Building the Kantorovich potential of three electrons on 9 sites of a face-centred cubic lattice

A finite lattice model has three electrons, at most one per site. With coordinates in units of 1/√2, the sites are A (2,1,0), B (1,2,0), C (0,3,0), D (2,0,1), E (1,1,1), F (0,2,1), G (2,2,1), H (1,3,1), J (0,1,2). The Coulomb pair energy 120/r is rounded to w = 120, 85, 69, 60, 54, 45 at squared distances r² = 1, 2, 3, 4, 5, 7. The mean occupations are ρ = A 0.3, B 0.2, C 0.1, D 0.5, E 0.4, F 0.3, G 0.4, H 0.3, J 0.5. A plan is a mixture of configurations (lists of occupied sites) with these means, and V is the least mean repulsion of any plan. No quantum state with these occupations has less.

The pair energies are
    B   C   D   E   F   G   H   J
A 120  60 120 120  69 120  69  60
B     120  69 120 120 120 120  69
C          45  69 120  69 120  60
D             120  60  85  54  69
E                 120 120  85 120
F                      85 120 120
G                         120  69
H                              69

Given any potential u on the sites, call a configuration's repulsion minus its sum of u its net energy. If c is the lowest of the 84 net energies, averaging gives V ≥ c + Σ u_i ρ_i. Start from the potential of ρ less the one unit of charge nearest the site (its own first), rounded: u = A 173, B 189, C 119, D 145, E 224, F 181, G 181, H 152, J 145. The lowest is DFG, with c = 230 − 145 − 181 − 181 = −277, so V ≥ −277 + 508.5 = 231.5.

If every lowest configuration has at most k electrons in a set S, but ρ(S) > k, raising u on S by δ gains δ(ρ(S) − k), until a fuller configuration ties. Each step scans many sets for an S with a large gain. It lists the configurations that are lowest, then one that ties with them soonest and its present net energy.
1. S = EGJ has ρ = 1.3 but gets 1 from DFG. CEG has 2 there, at 258 − 119 − 224 − 181 = −266, so δ = 11. Now u = (173, 189, 119, 145, 235, 181, 192, 152, 156), c = −288, V ≥ 234.8.
2. S = J has ρ = 0.5 but gets none from CEG, DFG. AHJ has 1 there, at 198 − 173 − 152 − 156 = −283, so δ = 5. Now u = (173, 189, 119, 145, 235, 181, 192, 152, 161), c = −288, V ≥ 237.3.
3. S = CDEFHJ has ρ = 2.1 but gets 2 from AHJ, BDJ, CEG, DFG. EHJ has 3 there, at 274 − 235 − 152 − 161 = −274, so δ = 14. Now u = (173, 189, 133, 159, 249, 195, 192, 166, 175), c = −316, V ≥ 238.7.
4. S = ADEGJ has ρ = 2.1 but gets 2 from AHJ, BDJ, CEG, DFG, EHJ. EGJ has 3 there, at 309 − 249 − 192 − 175 = −307, so δ = 9. Now u = (182, 189, 133, 168, 258, 195, 201, 166, 184), c = −334, V ≥ 239.6.
5. S = ACDEFJ has ρ = 2.1 but gets 2 from AHJ, BDJ, CEG, DFG, EGJ, EHJ. AEF has 3 there, at 309 − 182 − 258 − 195 = −326, so δ = 8. Now u = (190, 189, 141, 176, 266, 203, 201, 166, 192), c = −350, V ≥ 240.4.
6. S = ABDEGH has ρ = 2.1 but gets at most 2 from AEF, AHJ, BDJ, CEG, CEJ, DFG, EGJ, EHJ. DEH has 3 there, at 259 − 176 − 266 − 166 = −349, so δ = 1. Now u = (191, 190, 141, 177, 267, 203, 202, 167, 192), c = −352, V ≥ 240.5.

The lowest configurations can now be mixed into ρ, and such a plan attains the bound:
probability | configuration | repulsion | sum of u
0.2 | AHJ | 69 + 60 + 69 = 198 | 550
0.2 | BDJ | 69 + 69 + 69 = 207 | 559
0.2 | DFG | 60 + 85 + 85 = 230 | 582
0.1 | AEF | 120 + 69 + 120 = 309 | 661
0.1 | CEG | 69 + 69 + 120 = 258 | 610
0.1 | DEH | 120 + 54 + 85 = 259 | 611
0.1 | EGJ | 120 + 120 + 69 = 309 | 661
Hence V = 0.2·198 + 0.2·207 + 0.2·230 + 0.1·309 + 0.1·258 + 0.1·259 + 0.1·309 = 240.5, which is 125.19 below the mean field, Σ_{i<j} w_ij ρ_i ρ_j = 365.69. Relative to that 125.19, the gap was 7.2% initially, 4.6% after step 1, 1.4% after step 3 and 0.080% after step 5.